Three spin-½ fermions in a harmonic trap with a barrier, in one dimension

Three spin-½ fermions (ħ = m = 1) move in the continuum on the whole line, in the potential v(x) = 0.25x² + exp(−x²). They have the softened dipolar repulsion w(r) = 0.5/(r² + 0.5625)^(3/2). E is the lowest doublet, and E′ the lowest quartet.

Bounds, including those on orbital energies and Onsager's cost, are rounded outwards (lower ones down, upper ones up). Gaps come from the printed numbers.

Cutting the line at ±6 with Neumann conditions can only lower E, and v ≥ 9.000 outside. With one, two or three particles out there, their repulsion dropped and the rest bounded as below, the energy is at least 2.131 + 9.000 = 11.131, 0.926 + 2 × 9.000 = 18.926 or 3 × 9.000 = 27.000. So a lower bound for |x| < 6 holds on the whole line, up to 11.131.

Inside the cuts, orbitals 1 to 5 have energies of at least 0.926, 1.295, 2.020, 2.658, 3.351. Dropping w gives E ≥ 2 × 0.926 + 1.295 = 3.147.

Onsager: w is positive definite, so the three particles with countercharges 0.7, 0.7 and 0.7 at −1.5, 0 and 1.5 have energy ≥ 0, self-terms included. In place of their repulsion, v gains 0.7w(|x + 1.5|) + 0.7w(|x|) + 0.7w(|x − 1.5|), at a cost of ½(3 + 0.7² + 0.7² + 0.7²)w(0) + 0.98w(1.5) + 0.49w(3) ≤ 2.762. The new levels inside the cuts give E ≥ 2 × 1.654 + 1.938 − 2.762 = 2.484, worse than dropping w.

A preliminary trial state gives E ≤ 3.82. Bazley's inequality w ≥ P[P(w + c)⁻¹P]⁻¹P − c holds for any projection P and shift c > 0. If P keeps the orbital products with energy under the cutoff 3.82 + 3c, all others stay at or above 3.82, and a finite matrix gives the bound. Projected singly, the pairs in the orbitals (1,1,2), even or odd under exchange, would trade means for harmonic means:
pair | number | ⟨w⟩ | 1/⟨1/(w + 0.1)⟩ − 0.1
(1,1) even | 1 | 0.376 | 0.155
(1,2) odd | 1.5 | 0.292 − 0.217 ≈ 0.075 | 0.046
(1,2) even | 0.5 | 0.292 + 0.217 ≈ 0.509 | 0.256
First order is about 3.147 + 0.376 + 1.5 × 0.075 + 0.5 × 0.509 ≈ 3.890. The cutoff 4.12 keeps three doublets and gives 3.564. The best trial state's main configurations in the first eight orbitals have these uncertified weights.
orbitals | energy | in that matrix's lowest state | in the best trial state
(1,1,2) | 2 × 0.926 + 1.295 = 3.147 | 1.0000 | 0.9525
(1,2,3) | 0.926 + 1.295 + 2.020 = 4.241 | left out | 0.0248
(1,1,4) | 2 × 0.926 + 2.658 = 4.510 | left out | 0.0099
(2,3,3) | 1.295 + 2 × 2.020 = 5.335 | left out | 0.0046
(1,2,5) | 0.926 + 1.295 + 3.351 = 5.572 | left out | 0.0021
(2,2,4) | 2 × 1.295 + 2.658 = 5.248 | left out | 0.0015
(1,3,4) | 0.926 + 2.020 + 2.658 = 5.604 | left out | 0.0012
all others | – | under 0.0005 | 0.0034

Rayleigh–Ritz with walls at ±6 gives upper bounds, and gaps are relative to w's effect, 0.663.
c | cutoff | Neumann states | lower | upper | gap | time
0.1 | 4.12 | 3 | 3.56 | 3.90 | 51% | 40 ms
0.5 | 5.32 | 12 | 3.73 | 3.85 | 18% | 50 ms
1 | 6.82 | 32 | 3.784 | 3.819 | 5.3% | 50 ms
2 | 9.82 | 119 | 3.8045 | 3.8119 | 1.1% | 70 ms
3 | 12.82 | 293 | 3.8080 | 3.8108 | 0.42% | 0.12 s
5 | 18.82 | 896 | 3.80966 | 3.81023 | 0.086% | 0.56 s
So 3.80966 ≤ E ≤ 3.81023. The trial state has ⟨Σw⟩ ≈ 0.586 and largest natural occupations 1.968, 0.999, 0.026, 0.006.

The same method encloses the other state.
state | bound without w (inside the cuts) | main orbitals and weight | lower | upper | minus E
lowest quartet | 4.241 | (1,2,3), 99% | 4.52640 | 4.52653 | [0.71617, 0.71687]

Other repulsions give:
w | E | E′ − E
0.05/(r² + 0.5625)^(3/2) | [3.22114, 3.22122] | [1.05083, 1.05093]
0.125/(r² + 0.5625)^(3/2) | [3.32798, 3.32833] | [0.98801, 0.98840]
0.25/(r² + 0.5625)^(3/2) | [3.4977, 3.4988] | [0.88957, 0.89080]
0.75/(r² + 0.5625)^(3/2) | [4.0823, 4.0866] | [0.56982, 0.57482]